Classical spins with Kitaev and off-diagonal terms on the triangular lattice, with J₁, K₁, Γ₁ and J₂

The infinite triangular lattice consists of the integer points (x, y), with metric R² = x² + xy + y². Each site has a classical unit vector S in three dimensions, and each pair of class 1 has the energy J₁ S·S′ + K₁ S_γS′_γ − Γ₁ n_αn_β(S_αS′_β + S_βS′_α) and each pair of class 2 has the energy J₂ S·S′. For the separation (x, y) from S to S′, n is the shortest integer vector along (x + y, −x, −y), γ is the axis on which n vanishes, and α, β are the axes on which n is not zero.

class | R² | example | pairs per site
1 | 1 | (0,0) to (1,0) | 3
2 | 3 | (0,0) to (1,1) | 3

Bound the ground-state energy per site, E₀, for (J₁, K₁, Γ₁, J₂) = (−1, 2, 4, 2), (−6, −4, 1, 3), (1, −4, −1, −1) and (2, 3, 5, −2).

Decimal bounds are rounded outwards (lower ones down, upper ones up). Gaps come from the printed bounds.

The Luttinger–Tisza method relaxes |S| = 1 on every site to ⟨|S|²⟩ = 1 on average. The energy is then a quadratic form in Fourier modes, so E₀ ≥ min λ(k), where λ is the lowest eigenvalue of Λ = ½ Σ M e^(ik·r), summed over the separations r, with M the matrix of a bond S·MS′. Here k·r = ux + vy. The nonzero upper entries are
Λ(x,x) = J₁(cos u + cos(u−v) + cos v) + K₁ cos(u−v) + J₂(cos(2u−v) + cos(u+v) + cos(u−2v))
Λ(x,y) = Γ₁ cos u
Λ(x,z) = Γ₁ cos v
Λ(y,y) = J₁(cos u + cos(u−v) + cos v) + K₁ cos v + J₂(cos(2u−v) + cos(u+v) + cos(u−2v))
Λ(y,z) = Γ₁ cos(u−v)
Λ(z,z) = J₁(cos u + cos(u−v) + cos v) + K₁ cos u + J₂(cos(2u−v) + cos(u+v) + cos(u−2v))

Symmetric points of the zone, with some exact eigenvalues, are:
k₁ = (0°, 0°): 3J₁ + K₁ − Γ₁ + 3J₂ (×2), 3J₁ + K₁ + 2Γ₁ + 3J₂
k₂ = (180°, 0°): −J₁ − K₁ − Γ₁ − J₂, and two more
k₃ = (−120°, 120°): (6J₂ − 3J₁ − K₁ − 2Γ₁)/2, (Γ₁ + 6J₂ − 3J₁ − K₁)/2 (×2)

For (−1, 2, 4, 2), the largest singular value of M is 5 in class 1 and 2 in class 2, so term by term E₀ ≥ −3·5 − 3·2 = −21.
In floating point, λ = 1, −7, 5/2 at the symmetric points. The least found is −8, at k = (120°, 0°). A grid of N steps along each reciprocal period misses at most B(2π/N)²/8, where B sums bounds on Λ's second derivatives in those phases. With B = 44, the grids N = 8, 64, 8192 (refined only where needed, in interval arithmetic) have the least λ = −7.8284, −7.9967, −8.0000, and so prove E₀ ≥ −11.3, −8.050, −8.0001, in 0.1 s. The eigenvector there is linearly polarized.
Coplanar spins, optimized in the 9-site cell with periods (3,0), (0,3) (directions not listed), have energies per site, coupling by coupling, of (−0.083157, −0.787214, −3.723699, −2.597426) and E ≤ −7.1914. So −8.0001 ≤ E₀ ≤ −7.1914. Relative to the size of the upper bound, the gaps were 192% (terms) and 11% (Luttinger–Tisza).

For (−6, −4, 1, 3), the largest singular value of M is 10 in class 1 and 3 in class 2, so term by term E₀ ≥ −3·10 − 3·3 = −39.
Here λ = −14, −1.2170, 19 at the symmetric points. The least found is −14.6930, at k = (54°, 0°). With B = 70, the grids N = 8, 64, 8192 have the least λ = −14.6330, −14.6883, −14.6930, and so prove E₀ ≥ −20.1, −14.773, −14.6931, in 0.1 s. The eigenvector there is linearly polarized.
Noncoplanar spins, optimized in the 17-site cell with periods (1,0), (−8,17) (directions not listed), have energies (−14.85826, −3.41979, −0.78820, 4.70529) and E ≤ −14.3609. So −14.6931 ≤ E₀ ≤ −14.3609. The gaps were 172% (terms) and 2.3% (Luttinger–Tisza).

For (1, −4, −1, −1), the largest singular value of M is 3 in class 1 and 1 in class 2, so term by term E₀ ≥ −3·3 − 3·1 = −12.
Here λ = −6, −4.2749, −3 at the symmetric points. The least found is −6, at k₁. With B = 22, the grids N = 8, 64, 8192 each have the least λ = −6, and so prove E₀ ≥ −7.7, −6.027, −6.0001.
Parallel spins along (−1,−1,−1) have energies (3, −4, −2, −3) and E = −6. So −6.0001 ≤ E₀ ≤ −6. The gaps were 100% (terms) and 0.0017% (Luttinger–Tisza, all from the grid and rounding).

For (2, 3, 5, −2), the largest singular value of M is 7 in class 1 and 2 in class 2, so term by term E₀ ≥ −3·7 − 3·2 = −27.
Here λ = −2, −8, −31/2 at the symmetric points. The least found is −31/2, at k₃. With B = 52, the grids N = 8, 64, 8192 have the least λ = −13.8288, −15.4713, −15.5000, and so prove E₀ ≥ −17.9, −15.534, −15.5001.
Noncoplanar spins, optimized in the 32-site cell with periods (1,1), (16,−16) (directions not listed), have energies (−2.6839, −1.3858, −2.6832, −5.9014) and E ≤ −12.6543. So −15.5001 ≤ E₀ ≤ −12.6543. The gaps were 113% (terms) and 22% (Luttinger–Tisza).